Using the spin of an open shell in a 2-RDM bound: 7 electrons in 6 orbitals of the radical N[SiH2]

The radical H₄NSi (SMILES N[SiH2]). Bond lengths in Å: Si–H5 1.45; Si–H6 1.46. We keep 7 electrons in 6 localized ROHF/6-31G* orbitals of the doublet, and freeze the other 18. Filled in the mean field: 1 = σ(Si–H6), 2 = σ(Si–H5), 3 = sp(N). Half filled: 4 = sp(Si). Empty: 5 = σ*(Si–H6), 6 = σ*(Si–H5).

H = Σ h_pq E_pq + ½ Σ (pq|rs)(E_pq E_rs − δ_qr E_ps), where E_pq = a_p†a_q + b_p†b_q, and a and b annihilate up and down electrons. Our bounds are for this finite model, defined by these rounded integrals, with h_pq = h_qp, (pq|rs) = (qp|rs) = (rs|pq) and all others zero. Repulsion integrals under 12 were replaced by their mean field. All energies are in millihartree.
h11 = −2407, h22 = −2431, h33 = −2182, h44 = −1991, h55 = −1774, h66 = −1792, h12 = −77, h13 = 14, h14 = 1, h15 = −96, h16 = −56, h23 = −11, h24 = −5, h25 = −64, h26 = −98, h34 = 24, h35 = 23, h36 = 10, h45 = 9, h46 = −20, h56 = −61
(11|11) = 584, (11|22) = 269, (11|33) = 210, (11|44) = 314, (11|55) = 483, (11|66) = 295, (22|22) = 589, (22|33) = 225, (22|44) = 303, (22|55) = 296, (22|66) = 497, (33|33) = 630, (33|44) = 245, (33|55) = 263, (33|66) = 254, (44|44) = 415, (44|55) = 317, (44|66) = 314, (55|55) = 452, (55|66) = 311, (66|66) = 468
(14|14) = 29, (15|15) = 106, (16|16) = 18, (24|24) = 22, (25|25) = 18, (26|26) = 112, (35|35) = 25, (45|45) = 28, (46|46) = 25, (56|56) = 22
(11|13) = 14, (11|14) = −37, (11|15) = −68, (11|16) = −12, (11|25) = 38, (11|26) = 41, (11|35) = −30, (11|45) = 53, (11|46) = −21, (11|56) = 23, (22|15) = 40, (22|16) = 40, (22|23) = −12, (22|24) = −26, (22|26) = −74, (22|35) = −14, (22|36) = 14, (22|45) = −21, (22|46) = 43, (22|56) = 21, (33|15) = 26, (33|26) = 26, (33|34) = −36, (33|35) = 77, (33|36) = −38, (33|45) = −19, (33|56) = −21, (44|14) = 36, (44|15) = 32, (44|24) = 32, (44|26) = 38, (44|34) = 12, (44|35) = −12, (44|56) = −15, (55|14) = −28, (55|15) = −53, (55|25) = 23, (55|26) = 40, (55|35) = −21, (55|45) = 31, (55|56) = 14, (66|15) = 40, (66|16) = 26, (66|24) = −19, (66|26) = −60, (66|45) = −12, (66|46) = 27, (66|56) = 13
(12|15) = 12, (12|26) = 12, (14|15) = 29, (14|56) = −13, (15|45) = −23, (16|56) = 13, (24|26) = 23, (25|56) = 14, (26|46) = −17

How cheaply can we narrow the window on the energy E of the lowest doublet, and how much comes from its spin alone? The variational 2-RDM (two-electron reduced density matrix) lower bound, or bootstrap, is a semidefinite program. Its unknowns are the one- and two-body moments (expectation values), and it minimizes ⟨H⟩ under conditions that the true state meets. The moments that it finds, the minimizer, need not be those of any state. They can be taken real, and averaged over spin rotations. For an open shell, averaging over rotations makes the program smaller but the bound weaker. We start with the sum rules ⟨N⟩ = 7, ⟨E_pq N⟩ = 7⟨E_pq⟩ and ⟨S²⟩ = ¾, and with ⟨O†O⟩ ≥ 0 for every O that removes two electrons (the P condition), adds two (Q) or moves one (G). Our plan from the start is to take the state with Sz = S in place of the average over rotations. In the first step we compare that with some cheap conditions, and then we set a target for the gap. At each later step we try further conditions, going on to larger ones, up to a limit, if none gains much. We shortlist them by their results, and from that list keep the cheapest that meets the target, or else the cheapest that gains at least half as much as the best.

For orbital 1, say, α1 = a1†a1, β1 = b1†b1, α1′ = 1 − α1, n1 = E11, m1 = 2 − n1, S1 is its spin, and s1 and d1 project on single and double occupation. A configuration lists the number of electrons in each orbital. The upper bound comes from a trial state, here the lowest doublet eigenvector, at −9759.720. Its main configurations, with their weights rounded down, are 222100 98.3%, 202102 0.68%, 022120 0.61%, 022210 0.08%, 202201 0.05%, 122020 0.04%. Numbers are computed in floating point unless they are called proved. Proved bounds are rounded outwards. Unproved energies and gains can be off by 1 in their last digit, as we round them so that they add up. Working uses the printed numbers, an expectation value given without working uses the unrounded moments, and a 0 may be a small number rounded.

Step 1. P, Q and G give −9761.690, which leaves a gap of 1.970. We show a few of the moments, rounded, in units of 10⁻⁴. We mostly pick ones that differ a lot from the trial state's, or that a test below depends on.
moment | meaning | trial state | minimizer
d6 | σ*(Si–H5) doubly occupied | 74 | 85
m2n5 | holes in σ(Si–H5) times electrons in σ*(Si–H6) | 8 | 122
m2n6 | holes in σ(Si–H5) times electrons in σ*(Si–H5) | 297 | 338
n5n6 | electrons in σ*(Si–H6) times electrons in σ*(Si–H5) | 3 | 147
S4·S5 | spin correlation of sp(Si) and σ*(Si–H6) | 0 | 9
S4·S6 | spin correlation of sp(Si) and σ*(Si–H5) | 0 | 17
E62² | a pair from σ(Si–H5) to σ*(Si–H5) | −1661 | −1730
Against the trial state, the minimizer changes the terms of H that move no electrons by +3.65. Among the others, it saves most on moving a pair from σ(Si–H5) to σ*(Si–H5) (−0.77), then a pair from σ(Si–H6) to σ*(Si–H6) (−0.76), then two electrons from σ(Si–H6) to sp(Si) and σ*(Si–H6) (−0.54).

In this step we search separately for inequalities that involve the total spin, and reserve up to two numbered tests for them, even if other kinds of test promise more. To find the other numbered tests, we scan thousands of simple inequalities and equations at the minimizer, and pick a few that it breaks, favouring short ones with a large estimated gain.

(1) While sp(Si) holds one electron, the other orbitals have spin 0 or 1, to make ½ in all. Then S4·S = ½(S² + S4² − (S − S4)²) is ¾ or −¼. So S4·S ≤ ¾ s4.
⟨S4·S⟩ = ⟨¾ s4 + S1·S4 + S2·S4 + S3·S4 + S4·S5 + S4·S6⟩ = ¾(9944) + (−12) + 2 + 0 + 9 + 17 = 7474
⟨¾ s4 − S4·S⟩ = ¾(9944) − 7474 = −16, which is impossible. The trial state gives 0.3.

(2) X = β4 + α6 − α2′ takes integer values, so X(X − 1) ≥ 0.
⟨½X(X − 1)⟩ = ⟨α2′ − α2′β4 − α2′α6 + β4α6⟩ = 89 − 47 − 84 + 34 = −8, which is impossible. The trial state gives 1.3.

(3) W = S5·S6 − 3 S4·S6 vanishes unless σ*(Si–H5) has an unpaired electron. If only orbital 5 has one too, W ≥ −¾, and if only 4 has, W ≥ −¾. If both have, W is −½ in the quartet and ½ ± ½√13 in the doublets. So, rounding down, W ≥ −(11/8) s6.
⟨(11/8) s6 + S5·S6 − 3 S4·S6⟩ = (11/8)(5) + 0 − 3(17) ≈ −44, which is impossible. The trial state gives 8.7. Mixing in 44/52.7 ≈ 83% of the trial state would repair it, so alone it can close at most that much of the gap.

Erdahl's T1 condition is ⟨O†O + OO†⟩ ≥ 0 for any sum O of products of three annihilators. The three-body terms cancel. T2 is like T1, but for products of a creator followed by two annihilators. Braces limit O to some orbitals. Three sets in braces give the orbitals for each of O's three factors. Doublet or quartet limits O to that spin. We can ask that a few orbitals have a positive reduced density matrix, with only the electron numbers and spins that the other orbitals can complete. Its higher moments are new unknowns, shared with any other condition on those orbitals.
A condition's cost is its number of Lagrange multipliers: one for an equation or inequality, and r(r + 1)/2 for each spin block with r rows, which makes 2034 for P, Q and G. Its least eigenvalue is that of its matrix at the current minimizer, in the moments' units, with a row for each distinct product of operators. Its gain is the rise in the bound when we add it and solve again. A density matrix has a row for each allowed state. Higher moments are chosen to make the least eigenvalue as large as possible, even where kept conditions share them.
Instead of averaging over rotations, we can take the member |ψ⟩ of the multiplet with Sz = S. Its up and down moments are then separate unknowns, the sum rules say that N↑ − 4, N↓ − 3 and S₊ = Σ a_p†b_p annihilate it, and each block has one change in Sz instead of one spin.
To search for good orbitals for a type of condition, we estimate the gains of many choices, solve with up to three of the most promising, and list the best. Other candidates may just take the orbitals of a numbered test. In all we solve with 15 conditions, and list 11.
condition | cost | least eigenvalue | gain
(2) alone | 1 | – | 0.043
(1) alone | 1 | – | 0.107
(3) alone | 1 | – | 0.029
(1) for every choice of orbitals | 6 | – | 0.170
(2) for every choice of orbitals | 60 | – | 0.105
(3) for every choice of orbitals | 120 | – | 0.055
quartet T1 | 210 | −16 | 0.423
quartet T2 on {1,5,6}†{1,4,5,6}{2,4,5,6} | 465 | −18 | 0.888
density matrix of {1,4,5,6} | 846 | −1.4 | 1.329
T1 on {1,2,4,5,6} | 875 | −39 | 1.360
P, Q and G for Sz = S | 5772 | – | 1.470
Taking Sz = S gains most in this table, but we put a low cap on the others' cost. Adding all of T1 instead would gain 1.638 at a cost of 2695. As planned, we take Sz = S from now on, and the gap falls to 0.500. We set a target of 0.07.

Step 2. The unit is now 10⁻⁵.
moment | meaning | trial state | minimizer
m2n6 | holes in σ(Si–H5) times electrons in σ*(Si–H5) | 2968 | 3110
n5n6 | electrons in σ*(Si–H6) times electrons in σ*(Si–H5) | 33 | 594
α3 − β3 | spin density of sp(N) | 0 | 37
α4 − β4 | spin density of sp(Si) | 99742 | 99645
E61² | a pair from σ(Si–H6) to σ*(Si–H5) | −1747 | −2994

(4) This tests the amplitude for moving a pair from σ*(Si–H6) to σ*(Si–H5) with the T1 operators u = a2a6b6, v = a2a5b5 and w = a4a6b6, writing (u,v) for ⟨u†v + vu†⟩.
(u,u) = ⟨α2α6β6 + α2′α6′β6′⟩ = ⟨α2′ − α2′α6 − α2′β6 + α6β6⟩ = 800 − 791 − 731 + 769 = 47
(v,v) = ⟨α2α5β5 + α2′α5′β5′⟩ = ⟨α2′ − α2′α5 − α2′β5 + α5β5⟩ = 800 − 150 − 117 + 729 = 1262
(w,w) = ⟨α4α6β6 + α4′α6′β6′⟩ = ⟨1 − α4 − α6 − β6 + α4α6 + α4β6 + α6β6⟩ = 100000 − 99871 − 851 − 772 + 783 + 716 + 769 = 774
(u,v) = ⟨a6†b6†b5a5⟩ = 233
(u,w) = ⟨−a4†a2 + a4†a2α6 + a4†a2β6⟩ = −133 + 142 + 150 = 159
(v,w) = 0
For O = 6u − v − w, (O,O) = 36(47) + 1262 + 774 − 12(233) − 12(159) + 2(0) = −976, which is impossible. The trial state gives 512. So alone it can close at most 976/1488 ≈ 66% of the gap.

(5) In a doublet, the spins of σ(Si–H6) and σ*(Si–H6) are correlated equally along every axis, since 3 S1z S5z − S1·S5 has spin 2, which can't couple ½ to ½.
⟨3 S1z S5z − S1·S5⟩ = ⟨−½ α1′α5 + ½ β1′α5 + ½ α1′β5 + a1†b5†b1a5 − ½ β1′β5⟩ = −½(750) + ½(802) + ½(656) + 0 − ½(714) = −3, which is impossible.

Spin-resolved P, Q and G count only the part of O|ψ⟩ whose spin equals its Sz = M ≥ 0. With O′ = [S₊, O] and O″ = [S₊, O′], its squared norm is ⟨O†O⟩ − ⟨O′†O′⟩/(2M + 2) + ⟨O″†O″⟩/(2(2M + 2)(2M + 3)). The quadrupole sum rules say that all two-body operators of spin 2 have zero expectation in a doublet.
We solve with 11 conditions, and list 9.
condition | cost | least eigenvalue | gain
(4) alone | 1 | – | 0.023
quadrupole sum rules | 120 | – | 0.025
density matrix of {1,2,6} | 218 | – | 0.104
T1 on {2,4,5,6} | 620 | −43 | 0.074
density matrices of {1,2,5}, {1,2,6} and {2,5,6} | 654 | – | 0.184
spin-resolved P | 786 | −7.4 | 0.007
spin-resolved Q | 786 | −11 | 0.011
T2 on {5,6}†{5,6}{2,4,6} | 1166 | −63 | 0.092
spin-resolved G | 3294 | −22 | 0.056
We keep the density matrix of {1,2,6}, and the gap falls to 0.396.

Step 3.
moment | meaning | trial state | minimizer
m2n5 | holes in σ(Si–H5) times electrons in σ*(Si–H6) | 75 | 338
n5n6 | electrons in σ*(Si–H6) times electrons in σ*(Si–H5) | 33 | 365
α3 − β3 | spin density of sp(N) | 0 | 29
α4 − β4 | spin density of sp(Si) | 99742 | 99657
E61² | a pair from σ(Si–H6) to σ*(Si–H5) | −1747 | −2630

(6) In a doublet, the spins of σ(Si–H5) and σ*(Si–H5) are correlated equally along every axis, since S2·S6 − 3 S2z S6z has spin 2, which can't couple ½ to ½.
⟨S2·S6 − 3 S2z S6z⟩ = ⟨½ α2′α6 − ½ β2′α6 − ½ α2′β6 − a2†b6†b2a6 + ½ β2′β6⟩ = −3, which is impossible.

(7) This tests the amplitude for moving two electrons from σ(Si–H6) and σ*(Si–H6) to sp(Si) and σ*(Si–H5) with the T1 operators u = b1b2a5, v = b2b4a6, w = b2a6b6 and x = b2a5b5.
(u,u) = ⟨β1β2α5 + β1′β2′α5′⟩ = ⟨α5 + β1′β2′ − β1′α5 − β2′α5⟩ = 16
(v,v) = ⟨β2β4α6 + β2′β4′α6′⟩ = ⟨β2′ − β2′β4 − β2′α6 + β4α6⟩ = 14
(w,w) = ⟨β2α6β6 + β2′α6′β6′⟩ = ⟨β2′ − β2′α6 − β2′β6 + α6β6⟩ = 39
(x,x) = ⟨β2α5β5 + β2′α5′β5′⟩ = ⟨β2′ − β2′α5 − β2′β5 + α5β5⟩ = 1371
(u,v) = ⟨−a6†b4†b1a5⟩ = −25
(u,w) = ⟨a6†b6†b1a5⟩ = −8
(u,x) = ⟨−b5†b1β2′ + b5†b1α5⟩ = −101
(v,w) = ⟨b6†b4β2′ − b6†b4α6⟩ = 4
(v,x) = ⟨−a5†b5†b4a6⟩ = −44
(w,x) = ⟨a6†b6†b5a5⟩ = 201
For O = 6u + 6v − 3w + x, (O,O) = 36(16) + 36(14) + 9(39) + 1371 + 72(−25) − 36(−8) + 12(−101) − 36(4) + 12(−44) − 6(201) = −1800, which is impossible. The trial state gives 1808. So alone it can close at most 1800/3608 ≈ 50% of the gap.

We solve with 11 conditions, and list 9.
condition | cost | least eigenvalue | gain
(7) alone | 1 | – | 0.006
(7) with any coefficients | 10 | −22 | 0.007
quadrupole sum rules | 120 | – | 0.024
density matrix of {2,5,6} | 218 | – | 0.048
T2 on {4,5,6}†{1}{5,6} | 384 | −37 | 0.015
spin-resolved P | 786 | −14 | 0.008
spin-resolved Q | 786 | −9.0 | 0.008
density matrices of {1,4,5}, {1,5,6}, {2,5,6} and {4,5,6} | 872 | – | 0.139
spin-resolved G | 3294 | −22 | 0.052
We keep the density matrices of {1,4,5}, {1,5,6}, {2,5,6} and {4,5,6}, and the gap falls to 0.257.

Step 4.
moment | meaning | trial state | minimizer
m2n5 | holes in σ(Si–H5) times electrons in σ*(Si–H6) | 75 | 211
n5n6 | electrons in σ*(Si–H6) times electrons in σ*(Si–H5) | 33 | 195
α3 − β3 | spin density of sp(N) | 0 | 14
α4 − β4 | spin density of sp(Si) | 99742 | 99689
E62² | a pair from σ(Si–H5) to σ*(Si–H5) | −16606 | −16707
Against the trial state, the minimizer changes the terms of H that move no electrons by +0.736. Among the others, it saves most on moving a pair from σ(Si–H5) to σ*(Si–H5) (−0.113), then a pair from sp(N) to σ*(Si–H6) (−0.088), then a pair from σ(Si–H6) to σ*(Si–H6) (−0.072).

(8) In a doublet, the spins of sp(N) and σ*(Si–H5) are correlated equally along every axis, since 3 S3z S6z − S3·S6 has spin 2, which can't couple ½ to ½.
⟨3 S3z S6z − S3·S6⟩ = ⟨−½ α3′α6 + ½ β3′α6 + ½ α3′β6 + a3†b6†b3a6 − ½ β3′β6⟩ = −½(21) + ½(31) + ½(10) + 0 − ½(29) = −4.5, which is impossible.

A triangle inequality says that the probabilities of an occupation pattern on three spin orbitals and of its opposite have a nonnegative sum.
We solve with 15 conditions, and list 11.
condition | cost | least eigenvalue | gain
quadrupole sum rules | 120 | – | 0.018
density matrix of {1,2,4} | 218 | – | 0.021
T2 on {3}†{2,3}{2,4,6} | 302 | −6.8 | 0.003
density matrices of {1,2,4}, {3,4,5} and {3,4,6} | 654 | – | 0.031
spin-resolved P | 786 | −5.0 | 0.005
spin-resolved Q | 786 | −6.7 | 0.005
density matrices of {1,2,4}, {2,3,4}, {3,4,5} and {3,4,6} | 872 | – | 0.032
all triangle inequalities | 880 | −3.3 | 0.001
T1 on {1,2,4,5,6} | 2660 | −29 | 0.094
spin-resolved G | 3294 | −16 | 0.027
T2 on {1,2,4,5,6}†{2,6}{2,4,6} | 3320 | −15 | 0.013
We keep T1 on {1,2,4,5,6}, and the gap falls to 0.163.

Step 5.
moment | meaning | trial state | minimizer
m3n6 | holes in sp(N) times electrons in σ*(Si–H5) | 2 | 73
n5n6 | electrons in σ*(Si–H6) times electrons in σ*(Si–H5) | 33 | 128
α3 − β3 | spin density of sp(N) | 0 | 10
α4 − β4 | spin density of sp(Si) | 99742 | 99712
E53² | a pair from sp(N) to σ*(Si–H6) | −2688 | −3048

(9) In a doublet, the spins of sp(N) and sp(Si) are correlated equally along every axis, since S3·S4 − 3 S3z S4z has spin 2, which can't couple ½ to ½.
⟨S3·S4 − 3 S3z S4z⟩ = ⟨½ α3′α4 − ½ β3′α4 − ½ α3′β4 − a3†b4†b3a4 + ½ β3′β4⟩ = ½(20) − ½(34) − ½(5) − 0 + ½(13) = −3, which is impossible.

T2′ extends T2 by letting each of its two squares add its own single annihilators, on any of the same orbitals, to O.
We solve with 11 conditions, and list 10.
condition | cost | least eigenvalue | gain
quadrupole sum rules | 120 | – | 0.006
density matrix of {3,5,6} | 218 | – | 0.028
spin-resolved P | 786 | −0.86 | 0.001
spin-resolved Q | 786 | −6.8 | 0.003
density matrices of {1,2,4}, {2,3,5}, {2,3,6} and {3,5,6} | 872 | – | 0.044
density matrices of {1,2,4}, {2,3,4}, {3,4,5} and {3,4,6} | 872 | – | 0.017
T2 on {1,2,3}†{2,3}{1,2,6} | 2592 | −4.3 | 0.001
spin-resolved G | 3294 | −6.9 | 0.011
T2′ on {1,2,3,6}†{1,2,6}{1,3,6} | 8432 | −9.4 | 0.004
all of T1 | 8610 | −18 | 0.082
We keep the density matrices of {1,2,4}, {2,3,5}, {2,3,6} and {3,5,6}, and the gap falls to 0.119.

Step 6. The unit is now 10⁻⁶.
moment | meaning | trial state | minimizer
m3n6 | holes in sp(N) times electrons in σ*(Si–H5) | 20 | 275
n5n6 | electrons in σ*(Si–H6) times electrons in σ*(Si–H5) | 332 | 862
α4 − β4 | spin density of sp(Si) | 997419 | 997211
α6 − β6 | spin density of σ*(Si–H5) | 608 | 661
E62² | a pair from σ(Si–H5) to σ*(Si–H5) | −166057 | −166661

(10) In a doublet, the spins of σ*(Si–H6) and σ*(Si–H5) are correlated equally along every axis, since S5·S6 − 3 S5z S6z has spin 2, which can't couple ½ to ½.
⟨S5·S6 − 3 S5z S6z⟩ = ⟨−½ α5α6 + ½ β5α6 + ½ α5β6 − a5†b6†b5a6 − ½ β5β6⟩ = −½(245) + ½(241) + ½(223) − 39 − ½(153) = −6, which is impossible.

We solve with 11 conditions, and list 10.
condition | cost | least eigenvalue | gain
quadrupole sum rules | 120 | – | 0.004
density matrix of {1,2,5} | 218 | – | 0.009
spin-resolved P | 786 | −6.0 | 0.001
spin-resolved Q | 786 | −17 | 0.002
density matrices of {1,2,3}, {1,2,5}, {1,3,4} and {1,3,5} | 872 | – | 0.012
all triangle inequalities | 880 | 34 | 0.000
spin-resolved G | 3294 | −51 | 0.007
T2 on {1,2,3}†{2,3,5}{1,2,5,6} | 8412 | −25 | 0.000
all of T1 | 8610 | −156 | 0.062
T2 on {1,2,3,5}†{1,2,5}{1,2,3,5,6} | 15852 | −55 | 0.004
We keep all of T1, and the gap falls to 0.057.

That meets the target. All three spin-resolved conditions and the quadrupole sum rules, in place of our additions, would leave 0.405. Leaving out each addition in turn would lose 0.003, 0.004, 0.000, 0.024 and 0.062. So T1 on {1,2,4,5,6}, the costliest that the target can spare, could now be dropped, which would save 2660 and leave a gap of 0.057. For comparison, P, Q and G for Sz = S would leave 0.086 with all of T1 at a cost of 8610, or 0.002 with all of T2′ at a cost of 109632.

For the conditions that we kept, the Lagrange multipliers write H as a constant plus terms with nonnegative expectation values (a sum-of-squares certificate, too long to print). Rounding them and the trial state, checking in exact arithmetic and rounding the result outwards proves −9759.778 ≤ E ≤ −9759.720.
Evaluating the certificate in the trial state shows where the remaining gap is, rounded so as to add up: 0.008 in Q, 0.014 in G, 0.002 in the density matrix of {1,2,6}, 0.004 in the density matrices of {1,4,5}, {1,5,6}, {2,5,6} and {4,5,6}, 0.010 in the density matrices of {1,2,4}, {2,3,5}, {2,3,6} and {3,5,6} and 0.019 in all of T1. The other conditions have under 0.001 each.